Free energy of the Ising ferromagnet on the trillium lattice

The infinite trillium lattice has sites A, B, C and D in each cell (x,y,z). The bonds are A–B, A–B(0,1,0), A–C, A–C(0,0,−1), A–D(0,1,−1), A–D(1,1,−1), B–C, B–C(−1,0,0), B–D, B–D(0,0,−1), C–D(1,0,0), C–D(1,1,0) and their translates, where a bare letter means cell 0. Each site has a spin + or −, and δᵢⱼ is 1 for equal spins and 0 otherwise. The Boltzmann weight has a factor (4/3)^δᵢⱼ for each bond. Up to a shift of the energy's zero, that is H = −ΣJσᵢσⱼ with βJ = 0.144. Z sums these weights on a box of N sites with free boundaries. Bound p = lim (ln Z)/N, which is −βf per site.

Bounds are rounded outwards (lower ones down, upper ones up), and the gaps between them come from the printed numbers.

The best product state found is uniform. By Gibbs–Bogoliubov, p is at least any state's entropy plus its mean log weight, here ln 2 + (3/2) ln(4/3), so p ≥ 1.1246.

Order the sites by z, then y, then x, then letter, and write the weight as a product of one factor W per site, which depends on that site and on a few earlier ones, its shield. Summing over the last site turns its W into a number R(shield), and so on backwards, so each site multiplies Z by between min R and max R. Moving a positive factor from some sites in one W to their translates in another leaves p unchanged, and can make R more even. Each site is numbered 0, and its shield 1, 2, … is the first k of its list, but always includes those before the semicolon, with which it interacts.
A: D(1,1,−1), D(0,1,−1), C(0,0,−1); C(−1,0,0), A(0,−1,0), D(0,0,−1), C(0,−1,0), D(0,2,−1), A(1,−1,0), D(1,0,−1)
B: A, C(−1,0,0), A(0,−1,0), D(0,0,−1); C(−1,−1,0), C(0,−1,0), A(1,−1,0), D(1,0,−1), D(−1,0,0), D(1,1,−1)
C: B, A; C(0,−1,0), A(1,−1,0), D(1,0,−1), D(1,1,−1), C(−1,0,0), C(1,−1,0), D(2,1,−1), C(1,0,−1)
D: B, C(−1,0,0), C(−1,−1,0); C(0,−1,0), D(−1,0,0), C, D(0,−1,0), D(−1,−1,0), D(1,−1,0), C(1,−1,0)
Shield states are listed up to reversing all spins.

With nothing moved, only the sites that interact with site 0 matter.
A: W = (4/3)^(δ₀₁ + δ₀₂ + δ₀₃), so R(+++) = 64/27 + 1 = 91/27, R(++−) = R(+−+) = R(+−−) = 16/9 + 4/3 = 28/9.
B: W = (4/3)^(δ₀₁ + δ₀₂ + δ₀₃ + δ₀₄), so R(++++) = 256/81 + 1 = 337/81, R(++−−) = R(+−+−) = R(+−−+) = 2×16/9 = 32/9, and otherwise R = 100/27.
C: W = (4/3)^(δ₀₁ + δ₀₂), so R(++) = 16/9 + 1 = 25/9, R(+−) = 2×4/3 = 8/3.
D: W = (4/3)^(δ₀₁ + δ₀₂ + δ₀₃), so R(+++) = 64/27 + 1 = 91/27, R(++−) = R(+−+) = R(+−−) = 16/9 + 4/3 = 28/9.
Hence 28/9 × 32/9 × 8/3 × 28/9 ≤ e^(4p) ≤ 91/27 × 337/81 × 25/9 × 91/27, and 1.129 ≤ p ≤ 1.220.

At k = 2, move factors from 1,2 of C to 0,1 of B.
A: W = (4/3)^(δ₀₁ + δ₀₂ + δ₀₃), so R(+++) = 64/27 + 1 = 91/27, R(++−) = R(+−+) = R(+−−) = 16/9 + 4/3 = 28/9.
B: W = (4/3)^(δ₀₁ + δ₀₂ + δ₀₃ + δ₀₄) · (19/18)^δ₀₁, so R(++++) = 2432/729 + 1 = 3161/729, R(+++−) = R(++−+) = R(+−++) = 608/243 + 4/3 = 932/243, R(++−−) = R(+−+−) = R(+−−+) = 152/81 + 16/9 = 296/81, R(+−−−) = 38/27 + 64/27 = 34/9.
C: W = (4/3)^(δ₀₁ + δ₀₂) · (18/19)^δ₁₂, so R(++) = 32/19 + 18/19 = 50/19, R(+−) = 2×4/3 = 8/3.
D: W = (4/3)^(δ₀₁ + δ₀₂ + δ₀₃), so R(+++) = 64/27 + 1 = 91/27, R(++−) = R(+−+) = R(+−−) = 16/9 + 4/3 = 28/9.
Hence 28/9 × 296/81 × 50/19 × 28/9 ≤ e^(4p) ≤ 91/27 × 3161/729 × 8/3 × 91/27, and 1.133 ≤ p ≤ 1.220.

At k = 4, move factors from 1,3 of A to 0,3 of D; 2,3 of A to 0,4 of D; 1,2 of B to 0,4 of A; 3,4 of B to 0,2 of A; 2,3 of B to 0,4 of C; 1,2 of D to 0,2 of B and 2,3 of D to 0,3 of C.
A: W = (4/3)^(δ₀₁ + δ₀₂ + δ₀₃) · (21/22)^δ₁₃ · (19/20)^δ₂₃ · (21/20)^δ₀₄ · (25/24)^δ₀₂, so R(++++) = 3.258, R(+++−) = 3.191, R(++−+) = 1.9444 + 1.3333 ≈ 3.278, R(++−−) = 3.252, R(+−++) = 3.108, R(+−+−) = 1.697 + 1.392 = 3.089, R(+−−+) = 3.089, R(+−−−) = 3.114.
B: W = (4/3)^(δ₀₁ + δ₀₂ + δ₀₃ + δ₀₄) · (20/21)^δ₁₂ · (24/25)^δ₃₄ · (11/12)^δ₂₃ · (22/21)^δ₀₂, so R(++++) = 3.613, R(+++−) = 3.332, R(++−+) = 3.635, R(++−−) = 1.703 + 1.625 = 3.328, R(+−++) = 3.617, R(+−+−) = 1.778 + 1.862 = 3.640, R(+−−+) = 3.337, R(+−−−) = 3.359.
C: W = (4/3)^(δ₀₁ + δ₀₂) · (12/11)^δ₀₄ · (20/19)^δ₀₃, so R(++++) = 2.041 + 1 = 3.041, R(+++−) = 1.871 + 1.091 = 2.962, R(++−+) = 1.939 + 1.053 = 2.992, R(++−−) = 1.778 + 1.148 = 2.926, R(+−++) = R(+−−−) = 1.531 + 1.333 = 2.864, R(+−+−) = R(+−−+) = 1.4035 + 1.4545 = 2.858.
D: W = (4/3)^(δ₀₁ + δ₀₂ + δ₀₃) · (22/21)^(δ₀₃ − δ₁₂) · (20/19)^(δ₀₄ − δ₂₃), so R(++++) = 3.277, R(+++−) = 3.206, R(++−+) = 3.120, R(++−−) = 1.69697 + 1.40351 ≈ 3.100, R(+−++) = 1.9605 + 1.3333 ≈ 3.294, R(+−+−) = 3.266, R(+−−+) = 3.103, R(+−−−) = 3.129.
Hence, rounding outwards, 3.089 × 3.328 × 2.858 × 3.100 ≤ e^(4p) ≤ 3.278 × 3.641 × 3.042 × 3.294, and 1.127 ≤ p ≤ 1.197.

Next, arbitrary moved factors are optimized for each side separately, the lower one by a local search. The upper bound is then the Markov entropy decomposition, which replaces the entropy per site by that of a site given its shield. Gaps are relative to Δ = p − 1.1247, the gain over uniformly random states, which is 0.0345 at the midpoint of the best bounds.
k | shield states | p ≥ | p ≤ | gap/Δ | time
2 | 18 | 1.134 | 1.196 | 180% | 0.04 s
3 | 20 | 1.134 | 1.193 | 171% | 0.05 s
4 | 32 | 1.134 | 1.188 | 157% | 0.05 s
5 | 64 | 1.147 | 1.175 | 81% | 0.07 s
6 | 128 | 1.152 | 1.168 | 46% | 0.1 s
7 | 256 | 1.152 | 1.167 | 43% | 0.1 s
8 | 512 | 1.153 | 1.166 | 38% | 0.2 s
9 | 1,024 | 1.1548 | 1.1639 | 26% | 0.3 s
10 | 2,048 | 1.1556 | 1.1628 | 21% | 0.8 s

The Bethe approximation, 1.1556, is not excluded by the bounds. At k = 8, the upper bound is 1.220 with nothing moved, no better with one-site factors and 1.166 with pairs, as with all factors.

The local distribution that attains the k = 10 upper bound has, uncertified, ⟨δᵢⱼ⟩ = 0.601, against 0.500 in the product state. With the weight (4/3)^(δᵢⱼ) changed to w^(δᵢⱼ), the bounds on p are these.
w | product state ≥ | k = 8 ≥ | k = 8 ≤
11/10 | 0.836 | 0.83947 | 0.83979
6/5 | 0.966 | 0.9786 | 0.9812
5/4 | 1.027 | 1.0457 | 1.0506
4/3 | 1.124 | 1.153 | 1.166
3/2 | 1.329 | 1.359 | 1.395
5/3 | 1.586 | 1.598 | 1.629
5/2 | 2.752 | 2.7532 | 2.7543